A correlation in the attractive lattice gas on the stacked kagome lattice

The infinite stacked kagome lattice has sites A, B and C in each cell (x,y,z). The bonds are A–A(0,0,1), A–B, A–B(−1,0,0), A–C, A–C(0,−1,0), B–B(0,0,1), B–C, B–C(1,−1,0), C–C(0,0,1) and their translates, where a bare letter means cell 0. Each site holds n = 0 or 1 particles. The Boltzmann weight has a factor (3/2)^(nᵢnⱼ) for each bond and (1/6)^nᵢ for each site. Bound ⟨nᵢnⱼ⟩ on sites C and C(0,0,1), averaged over the lattice's symmetries, in any periodic Gibbs state.

Bounds are rounded outwards (lower ones down, upper ones up), and the gaps between them come from the printed numbers.

Averaging over lattice symmetries keeps a state Gibbs. In a Gibbs state any finite set of free sites has Boltzmann probabilities given its boundary (the Dobrushin–Lanford–Ruelle equations), but the boundary's distribution is unknown. So any quantity's average lies between its least and greatest conditional mean, and terms that average to zero by symmetry may be added to it first. The tables give these conditional means, with one boundary state for each distinct row of means, and in each ⟨X⟩ is the wanted average.

Let site 0 = A be free, with the boundary 1 = A(0,0,1), 2 = A(0,0,−1), 3 = B, 4 = B(−1,0,0), 5 = C, 6 = C(0,−1,0). Take X = (n₀n₁ + n₀n₂)/2, Y = n₀, V = (n₁ + n₂ + n₃ + n₄ + n₅ + n₆)/6 and W = (n₁ + n₂)/2. By symmetry ⟨Y⟩ = ⟨V⟩ and ⟨Y⟩ = ⟨W⟩.
boundary | odds 0:1 | X | Y | V | W | X + (1/6)(Y − V) + (1/5)(Y − W) | X + (19/30)(Y − V) + (17/24)(Y − W)
000000 | 6:1 | 0 | 1/7 | 0 | 0 | 0.052 | 0.192
000001 | 4:1 | 0 | 1/5 | 1/6 | 0 | 0.046 | 0.163
000011 | 8:3 | 0 | 3/11 | 1/3 | 0 | 2/45 | 0.155
000111 | 16:9 | 0 | 9/25 | 1/2 | 0 | 0.049 | 0.166
001111 | 32:27 | 0 | 27/59 | 2/3 | 0 | 0.057 | 0.192
010000 | 4:1 | 1/10 | 1/5 | 1/6 | 1/2 | 0.046 | −0.091
010001 | 8:3 | 3/22 | 3/11 | 1/3 | 1/2 | 0.081 | −0.063
010011 | 16:9 | 9/50 | 9/25 | 1/2 | 1/2 | 0.129 | −0.008
010111 | 32:27 | 27/118 | 27/59 | 2/3 | 1/2 | 0.185 | 0.066
011111 | 64:81 | 81/290 | 81/145 | 5/6 | 1/2 | 0.245 | 0.147
110000 | 8:3 | 3/11 | 3/11 | 1/3 | 1 | 0.117 | −0.281
110001 | 16:9 | 9/25 | 9/25 | 1/2 | 1 | 0.209 | −0.182
110011 | 32:27 | 27/59 | 27/59 | 2/3 | 1 | 0.314 | −0.059
110111 | 64:81 | 81/145 | 81/145 | 5/6 | 1 | 0.425 | 0.072
111111 | 128:243 | 243/371 | 243/371 | 1 | 1 | 0.528 | 1069/5565
X + (1/6)(Y − V) + (1/5)(Y − W) is least at 000011, so ⟨X⟩ ≥ 2/45. X + (19/30)(Y − V) + (17/24)(Y − W) is greatest at 111111, so ⟨X⟩ ≤ 1069/5565.

Using every such identity gives a linear program for the boundary states' probabilities. Each row below adds one set of free sites, which replaces any that it contains. Gaps are relative to |⟨nᵢnⱼ⟩|, which is 0.0735 at the last row's midpoint.
region added | unknowns | ⟨nᵢnⱼ⟩ ≥ | ⟨nᵢnⱼ⟩ ≤ | gap | time
each single site | 21 | 0.045 | 0.154 | 148% | 0.01 s
B(−1,0,0), A | 176 | 0.061 | 0.101 | 54% | 0.04 s
A, A(0,0,1) | 344 | 0.065 | 0.084 | 26% | 0.1 s
C(0,−1,0), B(−1,0,0), A | 604 | 0.066 | 0.084 | 24% | 0.3 s
A, B, A(1,0,0) | 1,804 | 0.066 | 0.081 | 20% | 5 s

In row 2, the range is [0.000, 0.619] from one region and its own symmetries alone, [0.048, 0.176] with identities between single sites and [0.060, 0.102] with those between pairs. With the weight (3/2)^(nᵢnⱼ) changed to w^(nᵢnⱼ), row 2 gives [0.027, 0.032] at w = 8/7, [0.034, 0.043] at w = 5/4, [0.587, 0.680] at w = 2 and [0.981, 0.983] at w = 3.